Temple's bound by hand for the lowest S level of charges −1, −1, +3 with masses 3, 2, ∞

Particles 1, 2 and 3 have charges −1, −1, +3 and masses 3, 2, ∞, and move in continuous space. With ħ = 1,
H = p₁²/6 + p₂²/4 − 3/r₁ − 3/r₂ + 1/r₁₂,
where r₁ and r₂ are measured from particle 3.
The S sector has L = 0 and even parity. Its continuum starts at E∞ = −13.5, the 1s energy of the pair (1, 3). Enclose its lowest level E₁ with a single exponential, relative to the binding energy B = E∞ − E₁.

Bounds are rounded outwards (lower ones down, upper ones up). Gaps and the final percentages come from the printed numbers.

The next level. Removing the positive term 1/r₁₂ lowers the first levels to −22.5 (1s1s), −15.75 (1s2s) and −14.5 (1s3s). On 1s1s and 1s2s, r₁₂ has the matrix D ≈ [0.30867, −0.082771; −0.082771, 1.0168], and by Cauchy–Schwarz 1/r₁₂ is at least the operator that is D⁻¹ on them and 0 elsewhere (Bazley's projection). Adding D⁻¹ to their energies gives [−19.1880, 0.2696; 0.2696, −14.7446], with eigenvalues −19.204 and −14.728. 1s3s and the higher states stay put, so, rounding down, E₂ ≥ −14.73. With no level in between, (H − E₁)(H + 14.73) ≥ 0, which is Temple's E₁ ≥ ⟨H⟩ − σ²/(−14.73 − ⟨H⟩) for a state with ⟨H⟩ < −14.73 and variance σ².

An uncorrelated function. Take φ = exp(−8.8r₁ − 5.2r₂), with θᵢ the angle at particle i:
Hφ/φ = −59/3 − 1/(15r₁) − 0.4/r₂ + 1/r₁₂.
Here ⟨1/r₁⟩ = 8.8, ⟨1/r₂⟩ = 5.2 and ⟨1/r₁₂⟩ ≈ 4.0317, so ⟨H⟩ ≈ −19.6667 − 0.5867 − 2.0800 + 4.0317 = −18.3017, which rounds up to −18.301. Also ⟨1/r₁₂²⟩ ≈ 28.109, ⟨1/r₁²⟩ = 154.88, ⟨1/(r₁r₁₂)⟩ ≈ 39.447, ⟨1/r₂²⟩ = 54.08 and ⟨1/(r₂r₁₂)⟩ ≈ 27.680. The covariances of 1/r₁, 1/r₂ and 1/r₁₂ are
[77.44, 0, 3.968; 0, 27.04, 6.715; 3.968, 6.715, 11.85].
Weighted by the coefficients in Hφ/φ, the diagonal gives 0.34 + 4.33 + 11.85 and the cross terms −5.90, so σ² ≈ 10.62. Subtracting 10.62/3.571 gives −21.28 ≤ E₁ ≤ −18.301.

A correlated function. Take φ = exp(−9r₁ − 5.8r₂ + 0.8r₁₂):
Hφ/φ = −6653/300 − 0.1/r₂ + 1/(3r₁₂) + 2.4 cos θ₁ + 2.32 cos θ₂.
Here ⟨1/r₂⟩ = 87320/16889, ⟨1/r₁₂⟩ ≈ 3.766, ⟨cos θ₁⟩ ≈ 0.5073 and ⟨cos θ₂⟩ = 53181/67556, so ⟨H⟩ ≈ −22.17667 − 0.51702 + 1.25533 + 1.21752 + 1.82634 = −18.3945, which rounds up to −18.394. The covariances of 1/r₂, 1/r₁₂, cos θ₁ and cos θ₂ are
[27.94, 6.354, 0.7059, −0.7534; 6.354, 9.876, −0.2392, −0.3712; 0.7059, −0.2392, 0.2445, −0.04124; −0.7534, −0.3712, −0.04124, 0.1093].
Weighted by the coefficients in Hφ/φ, the diagonal gives 0.2794 + 1.0973 + 1.4083 + 0.5883 and the cross terms −1.8289, so σ² ≈ 1.544. Subtracting 1.544/3.664 gives −18.816 ≤ E₁ ≤ −18.394.

For scale, a separate calculation with 91 Hylleraas terms gives −18.441551 ≤ E₁ ≤ −18.441490, whose upper end gives B ≈ 4.94. These are several choices of exp(−αr₁ − βr₂ + γr₁₂), some tuned on a coarse grid:
choice | α, β, γ | E₁ ≤ | σ² | E₁ ≥ | gap/B
hydrogenic | 9, 6, 0 | −18.036 | 14.35 | −22.38 | 0.88
tuned for ⟨H⟩ at γ = 0 | 8.6, 5, 0 | −18.326 | 11.36 | −21.49 | 0.64
tuned for Temple at γ = 0 | 8.8, 5.2, 0 | −18.301 | 10.62 | −21.28 | 0.60
tuned for ⟨H⟩ | 8.8, 5.4, 0.55 | −18.412 | 2.978 | −19.221 | 0.16
tuned for Temple | 9, 5.8, 0.8 | −18.394 | 1.544 | −18.816 | 0.085
exact cusps | 9, 6, 1.2 | −18.329 | 3.42 | −19.280 | 0.19

One more term, ψ = (1 + t f) exp(−9r₁ − 5.8r₂ + 0.8r₁₂), with t chosen for the lower bound:
f | t | E₁ ≤ | σ² | E₁ ≥ | gap/B
r₁₂² | −0.29 | −18.373 | 1.32 | −18.736 | 0.073
r₁r₂ cos θ₃ | 1 | −18.415 | 0.892 | −18.658 | 0.049
(r₁ − r₂)² | 0.14 | −18.401 | 1.44 | −18.794 | 0.080
r₂² | 0.4 | −18.406 | 1.46 | −18.804 | 0.081
The table leaves out f = r₁₂, r₁r₂, r₁, r₂ and (r₁₂ − r₂), each of which removes under 3% of the lower bound's error. For f = r₁r₂ cos θ₃, in Lehmann's form, E₁ ≥ −14.73 + ‖(H + 14.73)ψ‖²/⟨ψ|H + 14.73|ψ⟩ ≈ −14.73 − (14.973 − 1.1062t + 0.48780t²)/(3.6645 + 0.014210t − 0.023984t²), which at t = 1 is at least −18.658.

Measured from −18.441490, that function's upper bound is 0.54% of B higher and its lower bound 4.4% lower, against 82% without repulsion. Bazley's small matrix itself gives E₁ ≥ −19.21, which is 16% lower.